Bound states of a waveguide link with two leads

· · · · A · · · ·
· · · · B · · · ·
· ← C · D · · · ↑
· · E F G H I J K
L M N O · P · Q ·
· R S · · · · · ·
· · T U · · · · ·

The lettered columns are 1, 1, 1, 1, 2, 1, 1, 1 and 2 wide, and the rows, from the top, 2, 2, 1, 2, 1, 2 and 2 high. Each arrow continues its row or column to infinity. With hard walls, bound the eigenvalues λₙ of −∇² below the continuum.

Bounds are rounded outwards (lower ones down, upper ones up). Gaps and binding energies come from the printed numbers.

The leads are 1 and 2 wide, so the continuum's edge is π²/4 = 2.467401. Hersch's method gives each shared border its own number p, and adds p∫ψ² over that border to the energy on one side and −p∫ψ² on the other, which changes nothing in total. Each piece then separates into intervals with these Robin coefficients at their ends (∞ at walls), and λ₁ is at least the lowest piece's level. The table gives each interval's two coefficients and its ground state, with rounded constants and coordinates measured within the piece, and adds up the exact levels, each rounded down.

piece | x ends: ground state | y ends: ground state | level ≥
A | (∞, ∞): sin(πx/2) | (−0.9, ∞): sinh(0.839(2−y)) | 2.467 − 0.705 = 1.762
B | (∞, ∞): sin(πx/2) | (−0.9, 0.9): exp(−0.9y) | 2.467 − 0.810 = 1.657
C | (2.87, ∞): sin(2.44(1−x)) | (−2.1, ∞): sinh(2.03(1−y)) | 5.941 − 4.116 = 1.825
D | (∞, ∞): sin(πx/2) | (−0.9, 0.9): exp(−0.9y) | 2.467 − 0.810 = 1.657
E | (∞, −0.5): sin(1.17x) | (0, 2.1): cos(0.638y) | 1.358 + 0.406 = 1.764
F | (0.5, −0.2): cos(0.426x − 0.86) | (1.3, ∞): sin(1.20(2−y)) | 0.181 + 1.436 = 1.617
G | (0.2, 0.6): cos(0.572x − 0.34) | (∞, 0.9): sin(1.12y) | 0.327 + 1.261 = 1.588
H | (−0.6, 0.8): sinh(0.513(1−x) + 0.76) | (2.9, ∞): sin(1.35(2−y)) | −0.263 + 1.829 = 1.566
I | (−0.8, 0.3): cosh(0.937(1−x) + 0.33) | (∞, ∞): sin(πy/2) | −0.879 + 2.467 = 1.588
J | (−0.3, 0.2): cosh(0.407(1−x) + 0.54) | (2.9, ∞): sin(1.35(2−y)) | −0.166 + 1.829 = 1.663
K | (−0.2, ∞): sin(0.632(2−x)) | (∞, 0.92): sin(1.13y) | 0.399 + 1.271 = 1.670
L | (∞, −2.9): sinh(2.88x) | (∞, ∞): sin(πy) | −8.306 + 9.869 = 1.563
M | (2.9, −1.4): sinh(1.33x + 0.50) | (0.5, ∞): sin(1.84(1−y)) | −1.767 + 3.373 = 1.606
N | (1.4, −0.1): sin(0.892x + 0.57) | (1.2, 0): cos(0.918(1−y)) | 0.795 + 0.842 = 1.637
O | (0.1, ∞): sin(1.63(1−x)) | (∞, −1.3): sinh(0.978y) | 2.663 − 0.956 = 1.707
P | (∞, ∞): sin(πx) | (∞, −2.9): sinh(2.88y) | 9.869 − 8.306 = 1.563
Q | (∞, ∞): sin(πx) | (∞, −2.9): sinh(2.88y) | 9.869 − 8.306 = 1.563
R | (∞, −0.4): sin(1.26x) | (∞, −0.5): y | 1.598
S | (0.4, ∞): sin(1.79(1−x)) | (1.6, −1.2): sinh(1.20y + 0.97) | 3.206 − 1.434 = 1.772
T | (∞, 1.2): sin(2.09x) | (∞, −1.6): sinh(1.59y) | 4.375 − 2.543 = 1.832
U | (−1.2, ∞): sinh(0.790(1−x)) | (∞, ∞): sin(πy/2) | −0.625 + 2.467 = 1.842

The lead at C, with p = −2.87, has π² − 2.87² ≥ 1.632 and the lead at K, with p = −0.92, has π²/4 − 0.92² ≥ 1.621. So λ₁ ≥ 1.563.

Cutting off a lead 1.5 widths down with a Robin wall of coefficient κ leaves a tail that costs at least its threshold minus κ². So λₙ is at least the smaller of that and the cut region's n-th level, which finite elements bound by Lehmann–Goerisch. The same functions, with tails that decay at the rate κ, give upper bounds. Binding is the edge minus the upper bound.

n | widest lead's κ | lower | upper | binding/edge | gap/binding
1 | 0.764 | 1.88343 | 1.88351 | 23.7% | 0.014%
2 | 0.4805 | 2.23631 | 2.23640 | 9.36% | 0.039%

Neumann cuts at the arrows' tails (Robin ones in narrower leads) leave level 3 at or above 2.612, so exactly two levels lie below the edge. The maps give the trial probabilities in percent (uncertified), with the sign of ψ, or ± where both signs matter.

n = 1, with under 1% in the leads:
 ·  ·  ·  · <1  ·  ·  ·  ·
 ·  ·  ·  ·  3  ·  ·  ·  ·
 ·  · <1  · 10  ·  ·  ·  ·
 ·  ·  3 14 54  9  3  1  1
<1 <1  1  1  · <1  · <1  ·
 · <1 <1  ·  ·  ·  ·  ·  ·
 ·  · <1 <1  ·  ·  ·  ·  ·

n = 2, with 21% in the leads:
  ·   ·   ·   ·  <1   ·   ·   ·   ·
  ·   ·   ·   ·  <1   ·   ·   ·   ·
  ·   ·  <1   ·  −1   ·   ·   ·   ·
  ·   ·  −1  −2  −2  +2  +7 +20 +44
 <1  <1  <1  <1   ·  <1   ·  <1   ·
  ·  <1  <1   ·   ·   ·   ·   ·   ·
  ·   ·  <1  <1   ·   ·   ·   ·   ·